Entropy of a five-state model with exclusions on the square lattice

Each site of the infinite square lattice is in one of the states a, b, c, d, e. Nearest neighbours may not form the pairs aa, bb, cc, dd, de or ee, in either order. All allowed configurations have weight 1. Bound κ = lim Z^(1/N), where Z sums these weights on a rectangle of N sites with free boundaries. The entropy per site is ln κ.

Bounds are rounded outwards (lower ones down, upper ones up). Gaps and percentages come from the printed numbers.

Let λₙ and μₙ be the growth factors of Z per row on an open strip and on a cylinder, with rows of n sites. Building Z column by column instead uses a matrix S that is symmetric, because the weights are mirror symmetric. Rayleigh's principle for S, with half of a strip as trial vector, gives κ^(n−m) ≥ λₙ/λₘ for odd m < n, and tr Sⁿ gives κⁿ ≤ μₙ for even n (Calkin–Wilf).

Each growth factor is the top eigenvalue of a transfer matrix T. Rows equivalent under spatial symmetry, exchanging d with e, exchanging b with c or exchanging a with b form one class, as do those joined by a slash, which continue alike. Entry (i, j) sums the weights of all rows of class j that can follow one of class i. Rows that are forbidden, or that nothing can follow, are left out.

Strip of 1, on a, d: T = [2 2; 3 0], so λ₁ = 1 + √7 ≈ 3.6458.
Strip of 2, on ab, ad: T = [3 8; 4 6], so λ₂ = (9 + √137)/2 ≈ 10.352. Closing it changes nothing, so μ₂ = λ₂.
Strip of 3, on aba, abc, abd, ada, adb, dad/dae: T = [3 2 12 4 4 8; 2 2 12 2 6 8; 3 3 8 4 8 0; 4 2 16 0 0 12; 2 3 16 0 0 12; 4 4 0 6 12 0] maps (28, 27, 23, 28, 27, 24) to (826, 796, 677, 822, 793, 712), so 822/28 ≤ λ₃ ≤ 712/24. Numerically, λ₃ ≈ 29.463.
Cylinder of 3, on abc, abd: T = [2 18; 3 16], so μ₃ = 9 + √103 ≈ 19.149.
Strip of 4, on abab, abac, abad, abca, abcd, abda, abdb, abdc, adad/adae, adbd/adbe, dabd/dabe: T = [3 4 12 1 8 4 12 8 16 16 12; 2 4 10 1 8 6 10 8 12 20 12; 3 5 6 2 6 10 14 10 8 16 0; 1 2 8 2 8 12 4 8 8 24 12; 2 4 6 2 6 12 10 12 8 16 0; 1 3 10 3 12 8 4 4 8 16 16; 3 5 14 1 10 4 6 6 8 16 16; 2 4 10 2 12 4 6 6 8 16 16; 4 6 8 2 8 8 8 8 12 24 0; 2 5 8 3 8 8 8 8 12 24 0; 3 6 0 3 0 16 16 16 0 0 0] maps (56, 54, 48, 51, 47, 48, 51, 49, 53, 52, 36) to (4695, 4533, 4050, 4302, 3930, 4031, 4255, 4098, 4478, 4363, 3013), so 4255/51 ≤ λ₄ ≤ 4478/53. Numerically, λ₄ ≈ 83.923.
Cylinder of 4, on abab, abac, abad, abcd, adad/adae, adbd/adbe: T = [3 4 24 16 16 16; 2 4 20 16 12 20; 3 5 20 16 8 16; 2 4 16 18 8 16; 4 6 16 16 12 24; 2 5 16 16 12 24] maps (50, 47, 43, 40, 50, 48) to (3578, 3348, 3053, 2864, 3562, 3415), so 3053/43 ≤ μ₄ ≤ 2864/40. Numerically, μ₄ ≈ 71.242.

Each eigenvalue lies between a Rayleigh quotient and the largest ratio (Tv)ᵢ/vᵢ of a positive vector (Collatz–Wielandt), and what follows uses those enclosures unrounded, or the exact values. The table takes the best m, and gives the least gap so far in ln κ over the entropy, Δ ≈ 1.0 per site. The time at n = 5 includes finding μ₅.
n | m | κ ≥ | κ ≤ | gap/Δ | time
2 | 1 | 2.8395 | 3.2176 | 13% | <0.01 s
3 | 1 | 2.8428 | – | 12% | <0.01 s
4 | 3 | 2.8483 | 2.9053 | 2.0% | 0.01 s
5 | 3 | 2.8489 | – | 2.0% | 0.05 s
6 | 5 | 2.8500 | 2.8694 | 0.68% | 0.4 s
7 | 5 | 2.8502 | – | 0.67% | 0.4 s
8 | 7 | 2.8505 | 2.8598 | 0.33% | 19 s

Parity matters here: μ₃^(1/3) = 2.675 is below κ.

Altogether 1.0474 ≤ ln κ ≤ 1.0508. Averaging each interaction independently, like Pauling, gives κ ≈ 5 × (18/25)² = 2.5920, whose logarithm lies 9.5% of Δ below the lower bound.